Pairing of 6 active electrons in levels of a periodic 6×6 tight-binding lattice: quasi-spin bounds

Above four frozen levels, the model keeps five levels at ε = 0, 1, 2, 3, 4 (in model units), with room for Ω = 10, 4, 4, 4, 1 time-reversed pairs. All 6 electrons are paired (seniority 0). With p_j pairs in level j, and S₊ = Σ S_j₊ creating a pair in any state,
H = 2 p₂ + 4 p₃ + 6 p₄ + 8 p₅ − G S₊S₋, G = 0.8.
Bound the lowest energy E in this sector.

Bounds are rounded outwards (lower ones down, upper ones up), and the terms that go into them to the safe side. Gaps come from the printed numbers, unless stated otherwise.

The levels are quasi-spins 5, 2, 2, 2, 1/2, with S_j₊S_j₋ = p_j(Ω_j − p_j + 1). The Fermi sea p = (3, 0, 0, 0, 0) gives E ≤ 0 − 0.8·(3·8) = −19.2. The total quasi-spin is ≤ 23/2, so its Casimir gives S₊S₋ ≤ 3·21 = 63 and E ≥ 0 − 0.8·63 = −50.4. The state φ that attains 63 fills each level to 3/23, and has energy (3/23)·56 − 50.4 ≤ −43.09.

Cooper pairs as bosons. Since p_j ≥ S_j₊S_j₋/Ω_j, Cauchy–Schwarz shows that each pair has at least the energy z, for any z < 0 with G Σ Ω_j/(2ε_j − z) ≤ 1. At z = −16.295 that sum is 0.8·(10/16.295 + 4/18.295 + 4/20.295 + 4/22.295 + 1/24.295) < 1, so E ≥ 3·(−16.295) ≥ −48.89.

Cauchy–Schwarz. With weights w = 0.441, 0.194, 0.173, 0.156, 0.036 of sum 1, S₊S₋ ≤ Σ S_j₊S_j₋/w_j, so H ≥ Σ f_j(p_j) with convex f_j:
f₁ = −(0.8/0.441) p(11 − p), increments −18.14, −14.51, −10.88, −7.26, …, 14.51
f₂ = 2 p − (0.8/0.194) p(5 − p), increments −14.49, −6.25, 2.00, 10.25
f₃ = 4 p − (0.8/0.173) p(5 − p), increments −14.50, −5.25, 4.00, 13.25
f₄ = 6 p − (0.8/0.156) p(5 − p), increments −14.51, −4.26, 6.00, 16.26
f₅ = 8 p − (0.8/0.036) p(2 − p), increments −14.22
The 3 smallest increments end at −14.51 (next: −14.50) and give p = (2, 0, 0, 1, 0), so E ≥ −32.654 + 0 + 0 − 14.513 + 0 ≥ −47.17.

Two-level pieces. Write H as a sum of four pieces, each with one step of the spectrum and a share of G, so that E is at least the sum of their minima. With q pairs above level k, a piece is tridiagonal in q, for two quasi-spins that Perron–Frobenius makes maximal.
k | piece | quasi-spins | q | lowest ≥
1 | 2 q − 0.296 S₊S₋ | 5, 13/2 | 0 to 3 | −15.658
2 | 2 q − 0.264 S₊S₋ | 7, 9/2 | 0 to 3 | −14.683
3 | 2 q − 0.192 S₊S₋ | 9, 5/2 | 0 to 3 | −11.133
4 | 2 q − 0.048 S₊S₋ | 11, 1/2 | 0 to 1 | −2.929
Piece 1 has diagonal (−7.104, −7.176, −6.064, −3.768) and off-diagonal −0.296·(√312, √432, √330). Shifted by 15.658, its pivots are 8.55, 5.29, 2.43, 0.011 > 0.
Piece 2 has diagonal (−9.504, −7.24, −3.92, 0.456) and off-diagonal −0.264·(18, √416, √294). Shifted by 14.683, its pivots are 5.18, 3.08, 1.36, 0.051 > 0.
Piece 4 has diagonal (−2.88, −0.064) and off-diagonal −0.048·(√60). Shifted by 2.929, its pivots are 0.0490, 0.044 > 0.
Summing all four, E ≥ −44.403.

Barta. No off-diagonal element of H is positive, so E is at least the least local energy Hψ/ψ of any ψ > 0. With the amplitude Π x_j^p_j on each placement of the 3 pairs, Hψ/ψ = Σ 2ε_j p_j − G[3 + (Σ p_j/x_j)(Σ (Ω_j − p_j) x_j)]. For x = 1, 0.8907, 0.8029, 0.7309, 0.6704, the five lowest of the 30 fillings p and the highest are
(0, 0, 3, 0, 0): 12 − 0.8·(3 + 3.73646·17.9597) ≥ −44.085
(3, 0, 0, 0, 0): 0 − 0.8·(3 + 3·17.3684) ≥ −44.085
(0, 3, 0, 0, 0): 6 − 0.8·(3 + 3.36814·17.6963) ≥ −44.083
(0, 0, 0, 3, 0): 18 − 0.8·(3 + 4.10453·18.1757) ≥ −44.083
(0, 0, 0, 2, 1): 20 − 0.8·(3 + 4.228·18.2362) ≥ −44.083
(2, 0, 0, 0, 1): 8 − 0.8·(3 + 3.49165·17.698) ≥ −43.837
So E ≥ −44.085.

The projected BCS state (S₁₊ + 0.89 S₂₊ + 0.8 S₃₊ + 0.73 S₄₊ + 0.67 S₅₊)³|0⟩/3! has a squared norm of about 886, the t³ coefficient of (1 + t)¹⁰ (1 + 0.7921 t)⁴ (1 + 0.64 t)⁴ (1 + 0.5329 t)⁴ (1 + 0.4489 t). It has ⟨p⟩ ≈ 1.61, 0.522, 0.429, 0.362, 0.0770 and, from unrounded values, Σ 2ε_j⟨p_j⟩ ≤ 5.54928 and ⟨S₊S₋⟩ ≥ 61.94638, so E ≤ 5.54928 − 0.8·61.94638 ≤ −44.0078. Barta's least and greatest local energies Hψ/ψ for a converged ψ > 0 (30 components, 20 ms) give −44.0081 ≤ E ≤ −44.0080, with ⟨p⟩ ≈ 1.61, 0.523, 0.432, 0.360, 0.0762. That upper bound is a gain of 24.808 on the sea, of which this projected state misses 0.00081%.

The column G = 0.8 gives the gap from each lower bound above to −44.0080, as a share of that gain. The other two use their own gains, and retuned, unrounded bounds.
method | G = 0.2 | G = 0.8 | G = 3.2 | time
Casimir | 129% | 26% | 6.0% | <1 ms
bosons | 39% | 20% | 7.1% | 90 ms
Cauchy–Schwarz | 11% | 13% | 13% | 50 ms
two-level pieces | 17% | 1.6% | 0.11% | 70 ms
Barta | 3.9% | 0.31% | 0.019% | 30 ms